Moment hierarchy for the transverse-field Ising ferromagnet on a bond-depleted triangular lattice, J = (−1, −1, −0.5, −0.2), h = 1.5

Spins 1/2 with Pauli matrices X, Y, Z sit on an infinite triangular lattice with 1/3 of its bonds removed. Its 2D cell has two sites (A, B), and A(1,0) is A shifted by (1,0) cells. Each cell's four bonds form four symmetry classes:
class 1, J₁ = −1: A–A(1,0) (making chains)
class 2, J₂ = −1: A–B (making dimers)
class 3, J₃ = −0.5: A–B(−1,0) (making dimers)
class 4, J₄ = −0.2: A–B(0,1) (making dimers)
H = Σ J ZᵢZⱼ − h Σ Xᵢ counts each bond once, with h = 1.5. Bound the ground-state energy per site, e.

Bounds and proved ranges are rounded outwards (lower ends down, upper ends up), and a tiny safety margin can shift even round values. Gaps and percentages come from the printed numbers.

Let z₁, z₂, z₃, z₄ be the means of ⟨ZZ⟩ over each class and x(A), x(B) those of ⟨X⟩ over each letter's sites. Then e = −0.5 z₁ − 0.5 z₂ − 0.25 z₃ − 0.1 z₄ − 0.75 x(A) − 0.75 x(B). Squares give a first bound. Products are symmetrized, so that anticommuting strings cancel, and a string outside H is bounded by ±1.
Call A site 0 and A(1,0), A(−1,0), B, B(−1,0), B(0,1) sites 1 to 5, with T₁ = Z₀Z₁+Z₀Z₂, T₂ = Z₀Z₃, T₃ = Z₀Z₄, T₄ = Z₀Z₅ and T₅ = X₀. For V = −1.42 + 0.41 T₁ + 0.23 T₂ + T₅,
  0 ≤ V² = 2.0164 − 1.1644 T₁ − 0.6532 T₂ − 2.84 T₅ + 0.1681 T₁² + 0.1886 T₁T₂ + 0.82 T₁T₅ + 0.0529 T₂² + 0.46 T₂T₅ + T₅².
On average T₁ = 2z₁, T₂ = z₂, T₅ = x(A), T₁² ≤ 4, T₁T₂ ≤ 1 + z₃, T₁T₅ = 0, T₂² = 1, T₂T₅ = 0 and T₅² = 1, so −2.3288 z₁ − 0.6532 z₂ + 0.1886 z₃ − 2.84 x(A) ≥ −3.9303.
Call B site 0 and A, A(1,0), A(0,−1) sites 1 to 3, with T₁ = Z₀Z₁, T₂ = Z₀Z₂, T₃ = Z₀Z₃ and T₄ = X₀. For V = −1.35 + 0.44 T₁ + 0.4 T₂ + 0.12 T₃ + T₄,
  0 ≤ V² = 1.8225 − 1.188 T₁ − 1.08 T₂ − 0.324 T₃ − 2.7 T₄ + 0.1936 T₁² + 0.352 T₁T₂ + 0.1056 T₁T₃ + 0.88 T₁T₄ + 0.16 T₂² + 0.096 T₂T₃ + 0.8 T₂T₄ + 0.0144 T₃² + 0.24 T₃T₄ + T₄².
On average T₁ = z₂, T₂ = z₃, T₃ = z₄, T₄ = x(B), T₁² = 1, T₁T₂ = z₁, T₁T₃ ≤ 1, T₁T₄ = 0, T₂² = 1, T₂T₃ ≤ 1, T₂T₄ = 0, T₃² = 1, T₃T₄ = 0 and T₄² = 1, so 0.352 z₁ − 1.188 z₂ − 1.08 z₃ − 0.324 z₄ − 2.7 x(B) ≥ −3.3921.
Multiplying by 0.2565 and 0.2763 and adding gives e ≥ −1.94536 + R, with the remainder R = 0.00008 z₁ − 0.00421 z₂ + 0.00003 z₃ − 0.01048 z₄ − 0.02154 x(A) − 0.00399 x(B) (rounded away from zero). Since z₁ ≥ −1, z₂ ≤ 1, z₃ ≥ −1, z₄ ≤ 1, x(A) ≤ 1 and x(B) ≤ 1, R ≥ −0.04033. So e ≥ −1.9857.

Any state bounds e from above. These repeat a unit along the given cell vectors, perhaps with commuting or disjoint gates on top, so that interval arithmetic can evaluate them on the infinite lattice.
optimized unit | repeated by | e ≤
two unentangled spins | (1,0) (0,1) | −1.8033
two spins with 4 commuting gates exp(−iθSᶻSᶻ), one a bond, in local axes | (1,0) (0,1) | −1.8143
one 16-site cluster | (3,1) (2,−2) | −1.8150
one 16-site cluster joined by one 4-site gate | (3,1) (2,−2) | −1.8159

The matrix ⟨P†Q⟩ over any list of operators is positive semidefinite in every state. A ground state averaged over symmetries keeps its energy, so entries can be equated under translations, and many vanish or coincide by spin symmetries and time reversal. Optimizing over the remaining entries, or moments, is a semidefinite program, whose dual certificate is verified in interval arithmetic. Lists are centred on A and B, with 1 included, and reach is the sum of an operator's sites' distances from the centre, in bonds. For example, with A, A(1,0), B, B(−1,0) as sites 0 to 3, the matrix's real part includes
P \ Q | Z₀ | Z₁ | Z₂ | Z₃ | iY₀
Z₀ | 1 | z₁ | z₂ | z₃ | x(A)
Z₁ | z₁ | 1 | z₃ | ⟨Z₁Z₃⟩ | 0
Z₂ | z₂ | z₃ | 1 | ⟨Z₂Z₃⟩ | 0
Z₃ | z₃ | ⟨Z₁Z₃⟩ | ⟨Z₂Z₃⟩ | 1 | 0
iY₀ | x(A) | 0 | 0 | 0 | 1

rung | operators added (how many at each centre) | moments | e ≥ | relative gap to −1.8159 | seconds
1 | X, Y, Z to reach 1 (18+12); H's own bond strings to reach 1 (5+3) | 67 | −1.8820 | 3.6% | <0.1
2 | X, Y, Z to reach 2 (48+42); H's own bond strings to reach 4 (23+20) | 427 | −1.8544 | 2.1% | 0.2
3 | other Pauli strings on bonds to reach 2 (56+32) | 1171 | −1.8304 | 0.80% | 0.9
4 | X, Y, Z to reach 5 (228+222); H's own bond strings to reach 6 (49+47) | 4376 | −1.8245 | 0.47% | 29

Starting from rung 3's −1.8304, each group of operators is either dropped or extended by one shell, and the extensions' gains were used to choose rung 4:
operators | e ≥ if dropped | next reach (how many) | moments | e ≥ if extended
X, Y, Z | −1.8459 | 3 (93+87) | 1843 | −1.8268
H's own bond strings | −1.8305 | 5 (43+36) | 1550 | −1.8300
other Pauli strings on bonds | −1.8544 | 3 (136+112) | 2971 | −1.8260
Dropping other Pauli strings on bonds costs most, 0.024 or 166% of that rung's gap. Of the extensions that were run, that of other Pauli strings on bonds gains most, 0.0044 or 30% of that rung's gap.

Rung 4 raises the −1.9857 worked out above to −1.8245, with a separate certificate that isn't printed. So −1.8245 ≤ e ≤ −1.8159, which is 0.0126 to 0.0212 below the unentangled state's −1.8033. Quantum Monte Carlo on 896 sites at temperature 1/10 gives an uncertified −1.8156 ± 0.0006, which is 0.0003 above the upper bound, but within its error of it. Minimizing and maximizing a mean under rung 3 and e ≤ −1.8159 bounds it too.
symmetry-averaged mean | rung 4, uncertified | best trial state | proved range
z₁ | 0.742 | 0.756 | 0.577 to 0.856
z₂ | 0.617 | 0.626 | 0.473 to 0.731
z₃ | 0.595 | 0.605 | not run
z₄ | 0.556 | 0.578 | not run
x(A) | 0.519 | 0.495 | not run
x(B) | 0.735 | 0.726 | 0.614 to 0.847
ZZ on A–B(−1,1) (2 steps) | 0.549 | not run | 0.290 to 0.710
ZZ on A–A(0,1) (2 steps) | 0.689 | not run | 0.361 to 0.849
ZZ on A–B(−2,1) (3 steps) | 0.543 | not run | 0.240 to 0.725
ZZ on A–A(1,−1) (3 steps) | 0.685 | not run | not run
ZZ on A–A(2,−1) (4 steps) | 0.683 | not run | not run

At other values of h, rung 3 and a state with commuting gates, its repeating unit and angles chosen afresh for each row, give these bounds, beside some of the rung's uncertified means:
h | e ≥ | e ≤ | relative gap | x(A) | x(B) | ZZ on A–B(−1,1)
0 | −1.3501 | −1.3499 | 0.015% | 0.00 | 0.00 | 1.00
0.5 | −1.4036 | −1.4033 | 0.021% | 0.14 | 0.29 | 0.95
1 | −1.5638 | −1.5601 | 0.24% | 0.32 | 0.54 | 0.80
2 | −2.1980 | −2.1655 | 1.5% | 0.76 | 0.89 | 0.24
2.5 | −2.6395 | −2.6233 | 0.62% | 0.89 | 0.95 | 0.07
3.5 | −3.5918 | −3.5874 | 0.12% | 0.96 | 0.98 | 0.02